Local energies for two bosons and an impurity on an open chain of three sites

The bonds ⟨ij⟩ are 1–2, 2–3. Two bosons hop with amplitude −t and an impurity with −t′. Two bosons on one site have energy U, and each boson on the impurity's site adds V. Enclose the lowest eigenvalue E₀ for
  (a) t = 2; t′ = 1; U = 3; V = −4
  (b) t = 1; t′ = 1; U = 12; V = −4
  (c) t = 1; t′ = 2; U = 8; V = 2

Bounds are rounded outwards (lower ones down, upper ones up). Percentages come from the rounded numbers as printed.

(a) Let ψ depend on the particles' sites, in the order named. No off-diagonal element is positive, so by Perron–Frobenius some ground state is nonnegative and has every symmetry. Up to the site permutation (1 3), and exchanging the bosons, the amplitudes (with their weights) are ψ₁ on [1,1,1] (2), ψ₂ on [1,1,2] (2), ψ₃ on [1,1,3] (2), ψ₄ on [1,2,1] (4), ψ₅ on [1,2,2] (4), ψ₆ on [1,2,3] (4), ψ₇ on [1,3,1] (4), ψ₈ on [1,3,2] (2), ψ₉ on [2,2,1] (2), ψ₁₀ on [2,2,2] (1). The weight w counts the configurations that share an amplitude. H is symmetric for the squared norm Σ wψ², and ⟨H⟩ = Σ wψ(Hψ)/Σ wψ². On the amplitudes, H acts as
  (Hψ)₁ = −5ψ₁ − ψ₂ − 4ψ₄
  (Hψ)₂ = −ψ₁ + 3ψ₂ − ψ₃ − 4ψ₅
  (Hψ)₃ = −ψ₂ + 3ψ₃ − 4ψ₆
  (Hψ)₄ = −2ψ₁ − 4ψ₄ − ψ₅ − 2ψ₇ − 2ψ₉
  (Hψ)₅ = −2ψ₂ − ψ₄ − 4ψ₅ − ψ₆ − 2ψ₈ − 2ψ₁₀
  (Hψ)₆ = −2ψ₃ − ψ₅ − 2ψ₇ − 2ψ₉
  (Hψ)₇ = −2ψ₄ − 2ψ₆ − 4ψ₇ − ψ₈
  (Hψ)₈ = −4ψ₅ − 2ψ₇
  (Hψ)₉ = −4ψ₄ − 4ψ₆ + 3ψ₉ − ψ₁₀
  (Hψ)₁₀ = −8ψ₅ − 2ψ₉ − 5ψ₁₀
The row sums are −10, −3, −2, −11, −12, −7, −9, −6, −6, −15, so E₀ ≥ −15 (Gershgorin).

For any positive ψ, the lowest level is a weighted average of the entry-by-entry ratios Hψ/ψ, as the overlap of ψ with that nonnegative ground state shows. So the least ratio is a lower bound (Barta), while ⟨H⟩ is an upper bound. ψ = (3, 2, 1, 3, 4, 2, 2, 2, 2, 6) gives Hψ = (−29, −14, −7, −30, −41, −14, −20, −20, −20, −66), with ratios of about −9.67, −7, −7, −10, −10.25, −7, −10, −10, −10, −11. The least gives E₀ ≥ −11, and ⟨H⟩ = (−174 − 56 − 14 − 360 − 656 − 112 − 160 − 80 − 80 − 396)/(18 + 8 + 2 + 36 + 64 + 16 + 16 + 8 + 8 + 36) = −522/53 ≤ −9.8490.

ψ = (7, 4, 2, 7, 10, 4, 5, 5, 5, 17) gives Hψ = (−67, −37, −14, −72, −103, −34, −47, −50, −46, −175), with ratios of about −9.57, −9.25, −7, −10.29, −10.3, −8.5, −9.4, −10, −9.2, −10.29. The least gives E₀ ≥ −103/10 = −10.3, and ⟨H⟩ = (−938 − 296 − 56 − 2016 − 4120 − 544 − 940 − 500 − 460 − 2975)/(98 + 32 + 8 + 196 + 400 + 64 + 100 + 50 + 50 + 289) ≤ −9.9805.

Hence −10.3 ≤ E₀ ≤ −9.9805, a gap of 6.4% of the trial energy's depth below the best unsymmetrized configuration (at −5). Numerically (uncertified) E₀ ≈ −10.0378, so the lower bound has 82% of the slack.

(b) Now
  (Hψ)₁ = 4ψ₁ − ψ₂ − 2ψ₄
  (Hψ)₂ = −ψ₁ + 12ψ₂ − ψ₃ − 2ψ₅
  (Hψ)₃ = −ψ₂ + 12ψ₃ − 2ψ₆
  (Hψ)₄ = −ψ₁ − 4ψ₄ − ψ₅ − ψ₇ − ψ₉
  (Hψ)₅ = −ψ₂ − ψ₄ − 4ψ₅ − ψ₆ − ψ₈ − ψ₁₀
  (Hψ)₆ = −ψ₃ − ψ₅ − ψ₇ − ψ₉
  (Hψ)₇ = −ψ₄ − ψ₆ − 4ψ₇ − ψ₈
  (Hψ)₈ = −2ψ₅ − 2ψ₇
  (Hψ)₉ = −2ψ₄ − 2ψ₆ + 12ψ₉ − ψ₁₀
  (Hψ)₁₀ = −4ψ₅ − 2ψ₉ + 4ψ₁₀
The row sums are 1, 8, 9, −8, −9, −4, −7, −4, 7, −2, so E₀ ≥ −9.

ψ = (2, 1, 1, 5, 6, 2, 4, 3, 1, 3) gives Hψ = (−3, −3, 7, −33, −38, −12, −26, −20, −5, −14), with ratios of about −1.5, −3, 7, −6.6, −6.33, −6, −6.5, −6.67, −5, −4.67. The least gives E₀ ≥ −20/3 ≥ −6.6667, and ⟨H⟩ = (−12 − 6 + 14 − 660 − 912 − 96 − 416 − 120 − 10 − 42)/(8 + 2 + 2 + 100 + 144 + 16 + 64 + 18 + 2 + 9) = −452/73 ≤ −6.1917.

ψ = (4, 3, 1, 18, 20, 7, 15, 11, 4, 9) gives Hψ = (−23, −9, −5, −115, −128, −40, −96, −70, −11, −52), with ratios of about −5.75, −3, −5, −6.39, −6.4, −5.71, −6.4, −6.36, −2.75, −5.78. The least gives E₀ ≥ −32/5 = −6.4, and ⟨H⟩ = (−184 − 54 − 10 − 8280 − 10240 − 1120 − 5760 − 1540 − 88 − 468)/(32 + 18 + 2 + 1296 + 1600 + 196 + 900 + 242 + 32 + 81) ≤ −6.3068.

Hence −6.4 ≤ E₀ ≤ −6.3068, a gap of 4.0% of the trial energy's depth below the best unsymmetrized configuration (at −4). Numerically E₀ ≈ −6.3199, so the lower bound has 86% of the slack.

(c) Now
  (Hψ)₁ = 12ψ₁ − 2ψ₂ − 2ψ₄
  (Hψ)₂ = −2ψ₁ + 8ψ₂ − 2ψ₃ − 2ψ₅
  (Hψ)₃ = −2ψ₂ + 8ψ₃ − 2ψ₆
  (Hψ)₄ = −ψ₁ + 2ψ₄ − 2ψ₅ − ψ₇ − ψ₉
  (Hψ)₅ = −ψ₂ − 2ψ₄ + 2ψ₅ − 2ψ₆ − ψ₈ − ψ₁₀
  (Hψ)₆ = −ψ₃ − 2ψ₅ − ψ₇ − ψ₉
  (Hψ)₇ = −ψ₄ − ψ₆ + 2ψ₇ − 2ψ₈
  (Hψ)₈ = −2ψ₅ − 4ψ₇
  (Hψ)₉ = −2ψ₄ − 2ψ₆ + 8ψ₉ − 2ψ₁₀
  (Hψ)₁₀ = −4ψ₅ − 4ψ₉ + 12ψ₁₀
The row sums are 8, 2, 4, −3, −5, −5, −2, −6, 2, 4, so E₀ ≥ −6.

ψ = (1, 1, 1, 2, 3, 3, 3, 5, 1, 1) gives Hψ = (6, −2, 0, −7, −11, −11, −9, −18, −4, −4), with ratios of about 6, −2, 0, −3.5, −3.67, −3.67, −3, −3.6, −4, −4. The least gives E₀ ≥ −4, and ⟨H⟩ = (12 − 4 − 56 − 132 − 132 − 108 − 180 − 8 − 4)/(2 + 2 + 2 + 16 + 36 + 36 + 36 + 50 + 2 + 1) = −204/61 ≤ −3.3442.

ψ = (2, 3, 3, 7, 11, 11, 10, 18, 4, 4) gives Hψ = (4, −8, −4, −24, −39, −39, −34, −62, −12, −12), with ratios of about 2, −2.67, −1.33, −3.43, −3.55, −3.55, −3.4, −3.44, −3, −3. The least gives E₀ ≥ −39/11 ≥ −3.5455, and ⟨H⟩ = (16 − 48 − 24 − 672 − 1716 − 1716 − 1360 − 2232 − 96 − 48)/(8 + 18 + 18 + 196 + 484 + 484 + 400 + 648 + 32 + 16) = −329/96 ≤ −3.4270.

Hence −3.5455 ≤ E₀ ≤ −3.4270, a gap of 3.5% of the trial energy's depth below the best unsymmetrized configuration (at 0). Numerically E₀ ≈ −3.4396, so the lower bound has 89% of the slack.